Weighted cluster bounds for the Falicov–Kimball model on the diamond chain at n = 1

Spin-½ electrons move on an infinite one-dimensional lattice with sites A, B and C in each cell. Each cell's bonds, with the far end's cell offset in brackets, are A–B, A–C, B–A(1), C–A(1). Coordination numbers are 4 for A, and 2 for B and C.

  H = −Σ_bonds t↑ T↑_ij + Σ_sites (U/2) q_i²,

with T↑_ij = c†_i↑ c_j↑ + h.c. and q_i = n_i − 1. Here t↑ = 1 and U = 2. There is n = 1 electron per site, with any magnetization, and e is the ground-state energy per site. How well do clusters of 2 to 8 sites bound e from below?

Bounds are rounded outwards (lower ones down, upper ones up), and levels are rounded down unless marked “about”. Unless stated otherwise, gaps and percentages come from the printed numbers.

Single bonds. Sharing each site's terms equally among its bonds writes H as a sum of two-site operators h.
  4 per cell (1 = A, 2 = B): h = −T↑_12 + 0.25 q_1² + 0.5 q_2². With N = 0 to 4 electrons the lowest levels are 0.75, 0.375 − 0.125√65 ≥ −0.6328, 0.375 − 0.125√73 ≥ −0.6931, 0.375 − 0.125√65 ≥ −0.6328 and 0.75.
The minima add, so e ≥ 4 × (−0.6931)/3 ≥ −0.9242.

Upper bounds come from trial states. Uncorrelated sites, filled at random so as to minimize just the on-site terms, have energy 0. A Hartree–Fock state (local spins up to 0.44, a net spin of 0.17 per site) gives e ≤ −0.3756. A matrix-product state of bond dimension 16 gives e ≤ −0.3756, with Sᶻ = 1/2 per cell. A gap is the distance from a lower bound to −0.3756, relative to the energy 0.3756 gained over the uncorrelated sites.

Anderson's clusters. Averaging a ground state over the lattice's symmetries keeps its energy and gives equivalent terms equal means. The equivalent sites are B ~ C. So if a cluster operator h has the same total coefficient, for each type of term, as one cell of H − μ Σ q_i, then 3e = ⟨h⟩, which is at least the lowest level λ of h over all sectors of particle number and Sᶻ. Each bound has its own best μ, and a cluster's means refer to a mixture of the lowest states of h with the right density. The table gives the lower bound on e when each total is shared equally, and when the shares are optimized. Sites are named by position, so B1 is site B of cell 1.
row | sites | shape | bonds | largest sector | equal weights | optimized | gap | seconds
(a) | A0 B0 C0 | path | 2 | 9 | −0.6667 | −0.6667 | 78% | <0.1
(b) | A0 B0 A1 | path | 2 | 9 | −0.6142 | −0.6142 | 64% | <0.1
(c) | A0 B0 C0 A1 | 4-ring | 4 | 36 | −0.4621 | −0.4621 | 23% | <0.1
(d) | A0 B0 C0 A1 B1 | 4-ring, one dangling site | 5 | 100 | −0.4756 | −0.4414 | 18% | 0.2
(e) | A0 B0 C0 A1 B1 C1 | 4-ring, two dangling sites | 6 | 400 | −0.4578 | −0.4121 | 9.7% | 0.6
(f) | A0 B0 C0 A1 B1 C1 A2 | two 4-rings | 8 | 1225 | −0.4271 | −0.3903 | 3.9% | 1
(g) | A0 B0 C0 A1 B1 C1 A2 B2 | two 4-rings, one dangling site | 9 | 4900 | −0.4313 | −0.3888 | 3.5% | 12
With equal weights (d) and (g) each lose to some smaller cluster. Optimized, (e) with 6 sites beats every equal-weight row.

Number the sites as listed, from 1. Row (d) has bonds 12 13 24 34 45. Its optimized weights, at μ = 0, round to
  h = −1.54(T↑_12 + T↑_13)/2 − 2.15(T↑_24 + T↑_34)/2 − 0.31 T↑_45 + 0.13 q_1² + 0.87 q_4² + 2(q_2² + q_3²)/2.
With 0, 1, 2, … electrons the lowest levels are about 3.00, 0.27, −0.73, −1.21, −1.324, −1.324, −1.324, −1.21, −0.73, 0.27, 3.00. The proved minimum gives e ≥ −1.3242/3 = −0.4414.

Row (e) has bonds 12 13 24 34 45 46. Its optimized weights, at μ = 0, round to
  h = −(T↑_12 + T↑_13)/2 − 2(T↑_24 + T↑_34)/2 − (T↑_45 + T↑_46)/2 + q_4² + 2(q_2² + q_3²)/2.
The levels are about 3.00, 0.39, −0.61, −1.14, −1.236, −1.236, −1.236, −1.236, −1.236, −1.14, −0.61, 0.39, 3.00. The proved minimum gives e ≥ −1.2361/3 ≥ −0.4121.

Row (f) has bonds 12 13 24 34 45 46 57 67. In its certificate, at μ = 0, h is the sum over rows of the coefficient times the average of the operators.
operators | equal share | mean at equal shares (uncertified) | optimized coefficient, rounded
T↑_ij, total −4:
  T↑_12, T↑_13, T↑_57, T↑_67 | 1/2 | 0.50 | −1.05
  T↑_24, T↑_34, T↑_45, T↑_46 | 1/2 | 0.39 | −2.95
q_i² on A, total 1:
  q_1², q_7² | 2/3 | 0.18 | 0
  q_4² | 1/3 | 0.23 | 1
The terms that leave no choice add 2(q_2² + q_3² + q_5² + q_6²)/4.
The levels are about 3.00, 0.73, 0.03, −0.47, −0.97, −1.171, −1.171, −1.171, −1.171, −1.171, −0.97, −0.47, 0.03, 0.73, 3.00. The proved minimum gives e ≥ −1.1708/3 ≥ −0.3903. Equal weights let ⟨T↑_12⟩ exceed ⟨T↑_24⟩ by 0.11, and the optimum brings both to about 0.42.

Reweighting (f) gains 0.0368, or 71% of its gap at equal weights. By the unrounded bounds of separate runs, reweighting only T↑_ij gives 19% of that gain, only q_i² gives 3% and only q_i gives under 1%. Reweighting all but T↑_ij gives 3%, all but q_i² gives 19% and all but q_i gives over 99%.

The gap 0.0147 of (f) splits among the terms of H by the difference of their uncertified means:
term | coefficient per site | mean in the bound | in the best trial state | part of the gap
T↑_ij | −4/3 | 0.4198 | 0.3976 | 0.0296
q_i² on A | 1/3 | 0.2501 | 0.2317 | −0.0061
q_i² on B and C | 2/3 | 0.1292 | 0.1159 | −0.0089
These approximate parts add up to 0.0146.

Result: −0.3888 ≤ e ≤ −0.3756, a gap of 3.5%. The lower bound comes from row (g), by a separate certificate that is not shown.